A renormalized lower bound for a spin-½ chain with XX, XZ and ZX terms

Each site n ∈ ℤ has a spin ½, with Pauli matrices Xₙ, Yₙ, Zₙ, and

H = Σₙ [XₙXₙ₊₁ − 0.5 (XₙZₙ₊₁ + ZₙXₙ₊₁)].

Bound the ground-state energy per site, e, by consistent marginals that a matrix-product tensor compresses.

Bounds are rounded outwards (lower ones down, upper ones up). Gaps come from the printed numbers.

Turning every second spin by π about y makes the summand −XₙXₙ₊₁ + 0.5 (XₙZₙ₊₁ + ZₙXₙ₊₁), and all below is in that frame. Take the matrix-product state with A(↑) = [[15, 2], [−2, −1]] and A(↓) = [[−10, 3], [−3, 0]]. On the entries 11, 12, 22 of a symmetric M, its transfer map M → ΣAMAᵀ is [[325, 0, 13], [0, −28, −2], [13, 4, 1]], with leading eigenvalue 325.52. Contracting with the left and right fixed points [[0.961, 0.0002], [0.0002, 0.039]] and [[0.961, −0.0002], [−0.0002, 0.039]] (shown rounded) gives ⟨XₙXₙ₊₁⟩ = 0.8348, ⟨XₙZₙ₊₁⟩ = −0.3811 and ⟨ZₙXₙ₊₁⟩ = −0.3811, so e ≤ −1.2159. Bond dimension χ = 16 gives e ≤ −1.216006. The best product state found has −1.207107, which puts the correlation energy at about 0.008899. Gaps to −1.216006, in brackets below, are fractions of that.

Minimizing the energy over density matrices of a window whose left and right marginals agree gives e ≥ −1.415 on 2 sites (22×), −1.2248 on 3 (99%), −1.2248 on 4 (99%), −1.21677 on 5 (8.6%), −1.21677 on 6 (8.6%) and −1.216088 on 7 (0.92%), the last in 3 s.

Beyond six sites, keep only ω = (1⊗W⊗1)ρ(1⊗W⊗1)ᵀ, of side 4χ², where W sends the inner spins to the product of their matrices: ↑↑ → [[221, 28], [−28, −3]], ↑↓ → [[−156, 45], [23, −6]], ↓↑ → [[−156, −23], [−45, −6]], ↓↓ → [[91, −30], [30, −9]], and so on. If R and L multiply in one more spin's matrix on the right and on the left, the next length's ω′ ⪰ 0 has tr_right ω′ = (1⊗R)ω(1⊗R)ᵀ and tr_left ω′ = (L⊗1)ω(L⊗1)ᵀ. The true state meets all these conditions whatever the tensor, so each entry below is a lower bound on e. A column ends when it stalls, closes the gap or grows costly.

sites | side of ρ | the tensor above | a χ = 3 tensor with energy −1.216006 | a χ = 4 tensor with energy −1.216006
8 | 256 | −1.216088 (0.92%), 0.2 s | −1.216088 (0.92%), 0.8 s | −1.216090 (0.94%), 4 s
12 | 4096 | −1.216060 (0.61%), 0.5 s | −1.216010 (0.045%), 2 s | −1.216011 (0.056%), 15 s
16 | 65536 | −1.216060 (0.61%), 0.7 s | −1.216009 (0.034%), 3 s | −1.216011 (0.056%, unconverged), 29 s

Compression leaves a gap of 0.000003 at best in this table, 27 times smaller than the 0.000082 of seven full sites. A random χ = 2 tensor gives −1.216091 (0.96%) on 12 sites. Altogether −1.216009 ≤ e ≤ −1.216006. The lower bound comes from the table's entry for 16 sites and χ = 3, and the upper from the state with χ = 16, by separate certificates that are not printed.

uncertified mean, in the turned frame | optimum on 16 sites, χ = 3 | a trial state of large χ
XₙXₙ₊₁ | 0.8346 | 0.8346
XₙZₙ₊₁ | −0.3814 | −0.3814
ZₙXₙ₊₁ | −0.3814 | −0.3814